Closed-walk bounds for the Γ-matrix Kitaev model on the pendant-spin kagome lattice, K = (2, 3)

Spins 3/2, each with five anticommuting Hermitian matrices Γ that square to 1, sit on the infinite kagome lattice with one extra site hanging from every site. Its 2D cell has six sites (A1 to A3, B1 to B3), and A2(0,1) is A2 shifted by (0,1) cells. Each cell's nine bonds form two symmetry classes:
class 1, K₁ = 2: A1–A2, A1–A2(0,1), A1–A3, A1–A3(−1,1), A2–A3, A2–A3(−1,0) (making a connected net)
class 2, K₂ = 3: A1–B1, A2–B3, A3–B2 (to the pendant sites, making dimers)
A site uses a different Γ for each of its bonds in H = Σ K ΓᵢΓⱼ. Bound the ground-state energy per site, e, without assuming a flux sector.

Bounds are rounded outwards (lower ones down, upper ones up). Gaps come from the printed bounds.

Kitaev's mapping turns H into free Majorana fermions with conserved bond signs uᵢⱼ = −uⱼᵢ = ±1. For the best signs, e = −⟨|ε|⟩/2, averaged over the eigenvalues ε of Mᵢⱼ = iKuᵢⱼ. Row sums show |ε| ≤ 11. The moments μₙ = ⟨εⁿ⟩ count closed walks, and odd loops cancel against their reverses. Let w₁, w₂, w₃, w₄ be the mean product of iu around these loops, from −1 (π flux) to 1:
w₁: A1–A3–A2(1,0)–A1(1,0)–A3(0,1)–A2(0,1), one hexagon a cell
w₂: A1–A2–A3–A2(1,0)–A1(1,0)–A3(0,1)–A1(0,1)–A2(0,1), six octagons a cell
w₃: A1–A2–A3–A1(1,−1)–A2(1,0)–A1(1,0)–A3(0,1)–A2(0,1), six octagons a cell
w₄: A1–A2–A3–A2(1,0)–A1(1,0)–A2(1,1)–A3(0,1)–A2(0,1), three octagons a cell
With ΣK² = 25 at A1 and 9 at B1,
  μ₂ = 17
  μ₄ = 593
  μ₆ = 25953 + 128w₁
  μ₈ = 1243553 + 21504w₁ + 4096w₂ + 4096w₃ + 2048w₄
  μ₁₀ = 62555057 + 2277760w₁ + 819200w₂ + 819200w₃ + 409600w₄ + 61440v
where −1 ≤ v ≤ 1 averages the 18 further loops a cell that 10 steps can trace.

Cauchy–Schwarz gives e ≥ −√μ₂/2 ≥ −2.0616. An even polynomial that touches t = |ε| from above at 3 and 7 uses more:
  53361 + 9223t² − 137t⁴ + t⁶ − 42000t = (t − 3)²(t − 7)²(121 + 20t + t²) ≥ 0.
Averaging gives 42000⟨|ε|⟩ ≤ 154864 + 128w₁, which is at most 154992, at w₁ = 1. So e ≥ −3229/1750 > −1.8452.

For a trial sector, take u = 1 along each bond as listed, but −1 on A1–A3, repeated in every cell. Then w₁ = 1, w₂ = −1, w₃ = 1 and w₄ = 1, and this sector has μ₄ = 593 and μ₆ = 26081. Hölder's inequality gives e ≤ −√(μ₂³/μ₄)/2 ≤ −1.4391, and polynomials under |ε| of degree 8, 12 and 60 give −1.6358, −1.7161 and −1.7873. An uncertified band sum is −1.7873.

Any even polynomial above |ε| on [0, 11] bounds e from below once every loop is given its worst flux. A linear program picks one of each degree, and Sturm's theorem checks it. The last two columns describe the uncertified optimum, and like the gap they use the loop relations.
degree | loop types | e ≥ | with loop relations | relative gap to −1.7873 | touches at t | w₁, w₂, w₃, w₄
2 | 0 | −2.0616 | −2.0616 | 15% | 4.1 | –
4 | 0 | −1.9751 | −1.9751 | 11% | 3.8, 11.0 | –
6 | 1 | −1.8386 | −1.8386 | 2.9% | 2.6, 6.8 | 1
8 | 4 | −1.8300 | −1.8300 | 2.4% | 2.5, 6.6, 11.0 | 1, −1, −1, −1
10 | 8 | −1.8055 | −1.8052 | 1.0% | 2.1, 5.6, 7.5 | −0.78, 1, 1, 1
12 | 25 | −1.8033 | −1.8023 | 0.84% | 2.0, 5.3, 7.4, 11.0 | 0, 1, 0.5, 0.5
14 | 99 | −1.7960 | −1.7944 | 0.40% | 1.8, 4.3, 6.5, 7.7 | 0.09, 0.28, 0.20, 0.36
The 2000 loop relations at degree 14 are among the linear inequalities that follow when two loops' signs fix that of a third.

The best lower bound is the table's entry for degree 14 with loop relations, from a separate polynomial that isn't printed. So −1.7944 ≤ e ≤ −1.7873. The 0.0071 between the bounds is too wide for this energy argument to fix the sign of w₁, w₂ or w₃. Only w₁, w₂ and w₃ were tested in this way.